Certified correlations of the spin-½ Heisenberg two-sublattice chain with a staggered field along z

Each cell n ∈ ℤ has spins aₙ and bₙ of length ½ (ħ = 1), and

H = Σₙ [aₙ·bₙ + bₙ·aₙ₊₁ + 0.1 aᶻₙ − 0.1 bᶻₙ].

Bound the mean of O = aᶻₙ, averaged over n, in every ground state, and then other correlations.

Bounds, including those on probabilities, are rounded outwards (lower ones down, upper ones up). Widths and probabilities come from the printed bounds.

The spectrum of O runs from −0.5 to 0.5. A matrix-product state of bond dimension χ = 32 has energy at most U = −0.9309 per cell. A ground state of H is a trial state for H + tΣₙO, so if that operator's energy is at least L(t), then t⟨O⟩ ≥ L(t) − U.

For t = 0.5, that operator is the sum of the translates of

K = 0.21 a₁·b₁ + 0.79 a₂·b₂ + 0.79 b₁·a₂ + 0.21 b₂·a₃ − 0.09 aᶻ₁ + 0.78 aᶻ₂ − 0.09 aᶻ₃ − 0.05 bᶻ₁ − 0.05 bᶻ₂.

The lowest sectors of K begin at −1.11004 for total Sᶻ = −½, −1.105 for ½ and −1.052 for 3/2. So ⟨O⟩ ≥ (−1.111 + 0.9309)/0.5 ≥ −0.361.

For t = −0.25, take

K = 0.3 a₁·b₁ + 0.7 a₂·b₂ + 0.7 b₁·a₂ + 0.3 b₂·a₃ + 0.02 aᶻ₁ − 0.19 aᶻ₂ + 0.02 aᶻ₃ − 0.05 bᶻ₁ − 0.05 bᶻ₂.

The lowest sectors of K begin at −0.625 for total Sᶻ = −3/2, −0.941 for −½ and −0.940 for ½. So ⟨O⟩ ≤ (−0.941 + 0.9309)/(−0.25) ≤ 0.041.

Averaged over translations, any state's density matrix on the consecutive sites a₁, b₁, a₂, b₂, a₃, b₃, a₄, b₄ (written a₁…b₄) has equal marginals on its first and last six spins. Minimizing the energy over all such matrices, at round values of t picked with hindsight from the optimization below, gives:

t | L(t) | ⟨O⟩
−0.2 | −0.9128 | ≤ −0.090
−0.1 | −0.9201 | ≤ −0.108
−0.05 | −0.9285 | ≤ −0.048
0.1 | −0.9656 | ≥ −0.347
0.2 | −0.9964 | ≥ −0.328
0.5 | −1.103 | ≥ −0.345

With t optimized for each side, and shown rounded, the interval closes as follows. Each row rests on separate certificates, which are not printed. Widths are fractions of the operator's spectral range.

best cluster tried of each length, by L(0) | L(0) | best t (lower, upper) | ⟨O⟩ | width | time
a₁b₁a₂ | −1.054 | 3.1, −0.82 | −0.461 to 0.369 | 83% | 0.04 s
a₁…b₂ | −1.014 | 0.86, −0.525 | −0.387 to 0.196 | 58% | 0.07 s
a₁…a₃ | −0.957 | 0.444, −0.191 | −0.356 to 0.023 | 38% | 0.1 s
a₁…b₃ | −0.955 | 0.38, −0.215 | −0.349 to 0.017 | 37% | 0.1 s
a₁…a₄ | −0.9392 | 0.21, −0.122 | −0.328 to −0.111 | 22% | 0.3 s
a₁…b₄ | −0.9392 | 0.21, −0.122 | −0.328 to −0.111 | 22% | 0.8 s

Without any U, a₁…b₄ allows −0.5 to 0.5; with U = −0.59999 (χ = 1), −0.5 to 0.475; with U = −0.917 (χ = 2), −0.372 to −0.021.

The same method bounds other means. The last two columns, from the density matrix that gives L(0) and from the trial state, are uncertified.

operator | spectral range | proved on a₁…b₄ | width | at L(0) | trial state
aₙ·bₙ | 1 | −0.546 to −0.341 | 21% | −0.446 | −0.437
aᶻₙ | 1 | −0.328 to −0.111 | 22% | −0.234 | −0.284
bᶻₙ | 1 | 0.111 to 0.328 | 22% | 0.234 | 0.284
aᶻₙbᶻₙ | 0.5 | −0.201 to −0.122 | 16% | −0.165 | −0.168
aˣₙbˣₙ + aʸₙbʸₙ | 1 | −0.354 to −0.205 | 15% | −0.282 | −0.269
aᶻₙaᶻₙ₊₁ | 0.5 | 0.051 to 0.126 | 15% | 0.088 | 0.095
aˣₙaˣₙ₊₁ + aʸₙaʸₙ₊₁ | 1 | 0.072 to 0.148 | 7.6% | 0.109 | 0.094
aᶻₙbᶻₙ₊₁ | 0.5 | −0.127 to −0.045 | 16% | −0.087 | −0.092
aˣₙbˣₙ₊₁ + aʸₙbʸₙ₊₁ | 1 | −0.152 to −0.033 | 12% | −0.095 | −0.065

These averages over n have consequences. The spins aₙ and bₙ are entangled for at least some n, as −0.341 < −0.25, the limit for separable states, and form a singlet with mean probability 59.1 to 79.6%.